The equation of state of the Hubbard model on the trellis lattice

Spin-½ electrons move on an infinite two-dimensional lattice with sites A and B in each cell. Each cell's bonds, with the far end's cell offset in brackets, are of three types:
  α (legs): A–A(1,0), B–B(1,0), with t = 1
  β (rungs): A–B, with t = 0.5
  γ (between ladders): B–A(0,1), B–A(1,1), with t = 1
Each site has five bonds.

  H = −Σ_bonds t T_ij + Σ_sites U d_i,

with T_ij = Σ_σ (c†_iσ c_jσ + h.c.), n_i = n_i↑ + n_i↓ and d_i = n_i↑ n_i↓. Here U = 3. Let e(n) be the ground-state energy per site at n electrons per site. What do bounds on it prove about the chemical potential, the charge gap at n = 1 and phase separation?

Bounds are rounded outwards (lower ones down, upper ones up), and the lines' intercepts down; a tiny safety margin can shift even round values. Percentages come from the printed numbers.

Lower bounds come from Anderson's argument. In a symmetry-averaged state equivalent terms have equal means, so one cell of H − μ Σ n_i has the same mean as any cluster operator h with the same total coefficient for each type of term. That mean is at least the lowest level of h over all particle numbers. All sites are equivalent. The coefficients are optimized on the sites A00 B00 B10 A11, and then on B00 A01 A10 B10 A11 B20 A21 A31, there with T_ij and S_i·S_j allowed on further pairs (S_i the spin at i), in 9 s a point. Sites are named by position, so B10 is site B of cell (1,0). Upper bounds are from mean-field states or strips in matrix-product states of bond dimension up to 64. The gap between the two is given relative to the energy that the upper bound gains over uncorrelated sites, filled at random so as to minimize just the on-site terms.

At n = 1, with sites numbered from 1 as listed, the coefficients on four sites, at μ = 2.98, round to
  h = −2 T_23 − 0.5 T_12 − 1.15 T_24 − 0.85 T_34 + 0.07 d_1 + 3.64 d_2 + 2.29 d_3 + 0.11 n_1 − 3.11 n_2 − 2.5 n_3 − 0.46 n_4.
With 0, 1, 2, … electrons the lowest levels are about 0.00, −5.28, −9.50, −9.560, −9.565, −9.565, −9.38, −8.24, −5.92. The proved minimum gives e ≥ [−9.5654 + 2.98 × 2]/2 ≥ −1.803. A separate certificate, not shown, has less rounded coefficients, and its own minimum over all particle numbers gives −1.801.

The table's other lower bounds, including all those on 8 sites, come from separate certificates that are not shown. Unless stated otherwise, what follows uses the better lower bound in each row. Each certificate holds at every density, as a line of slope μ below e(n).
n | lower bound, 4 sites | lower bound, 8 sites | upper bound | uncorrelated sites | gap | the better bound's line
1/4 | −1.126 | −1.089 | −0.909 | 0 | 20% | −0.091 − 3.995n
1/2 | −2.094 | −1.563 | −1.388 | 0 | 13% | −1.009 − 1.108n
3/4 | −2.358 | −1.594 | −1.311 | 0 | 22% | −2.059 + 0.62n
1 | −1.801 | −1.237 | −0.943 | 0 | 31% | −3.246 + 2.009n
5/4 | −0.972 | −0.591 | −0.319 | 0.750 | 25% | −4.55 + 3.167n
3/2 | 0.212 | 0.310 | 0.588 | 1.500 | 30% | −5.785 + 4.063n
7/4 | 1.562 | 1.573 | 1.669 | 2.250 | 17% | −7.783 + 5.346n
Exactly, e(0) = 0 and e(2) = 3.

Since e is convex, its slopes on either side of n lie between those of any chords to a lower and a higher density. The best chords give:
  n = 1/4: μ ≥ (−1.089 − 0)/0.25 ≥ −4.36 and μ ≤ (−1.388 + 1.089)/0.25 ≤ −1.19
  n = 1/2: μ ≥ (−1.563 + 0.909)/0.25 ≥ −2.62 and μ ≤ (−1.311 + 1.563)/0.25 ≤ 1.01
  n = 3/4: μ ≥ (−1.594 + 1.388)/0.25 ≥ −0.83 and μ ≤ (−0.319 + 1.594)/0.5 ≤ 2.55
  n = 1: μ ≥ (−1.237 + 1.388)/0.5 ≥ 0.30 and μ ≤ (0.588 + 1.237)/0.5 ≤ 3.65
  n = 5/4: μ ≥ (−0.591 + 1.311)/0.5 ≥ 1.44 and μ ≤ (1.669 + 0.591)/0.5 ≤ 4.52
  n = 3/2: μ ≥ (0.310 + 0.319)/0.25 ≥ 2.51 and μ ≤ (3 − 0.310)/0.5 ≤ 5.38
  n = 7/4: μ ≥ (1.573 − 0.588)/0.25 ≥ 3.94 and μ ≤ (3 − 1.573)/0.25 ≤ 5.71
The charge gap at n = 1, the jump of the slope, is at most 3.65 − 0.30 = 3.35. Chords cannot show that it is positive.

If two densities coexist, e is linear between them. That rules out these pairs, and any that enclose them:
  0 and 1/2: mixed with weights 1/2 and 1/2, they have energy at least −0.782, but e(1/4) ≤ −0.909;
  1/4 and 3/4: mixed with weights 1/2 and 1/2, they have energy at least −1.342, but e(1/2) ≤ −1.388;
  1/2 and 5/4: mixed with weights 2/3 and 1/3, they have energy at least −1.239, but e(3/4) ≤ −1.311;
  1 and 7/4: mixed with weights 1/3 and 2/3, they have energy at least 0.636, but e(3/2) ≤ 0.588;
  5/4 and 2: mixed with weights 1/3 and 2/3, they have energy at least 1.803, but e(7/4) ≤ 1.669.

At a given μ the density minimizes e − μn. A line a + sn and a trial value Φ of e − μn then require a + (s − μ)n ≤ Φ.
  At μ = −2 the state with n = 1/4 reaches −0.409, so n ≥ (−0.409 + 0.091)/(−3.995 + 2) ≥ 0.15 and n ≤ (−0.409 + 2.059)/(0.62 + 2) ≤ 0.63.
  At μ = −0.5 the state with n = 1/2 reaches −1.138, so n ≥ (−1.138 + 0.091)/(−3.995 + 0.5) ≥ 0.29 and n ≤ (−1.138 + 2.059)/(0.62 + 0.5) ≤ 0.83.
  At μ = 1.5 the state with n = 1 reaches −2.443, so n ≥ (−2.443 + 1.009)/(−1.108 − 1.5) ≥ 0.54 and n ≤ (−2.443 + 4.550)/(3.167 − 1.5) ≤ 1.27.
  At μ = 3.5 the state with n = 5/4 reaches −4.694, so n ≥ (−4.694 + 3.246)/(2.009 − 3.5) ≥ 0.97 and n ≤ (−4.694 + 7.783)/(5.346 − 3.5) ≤ 1.68.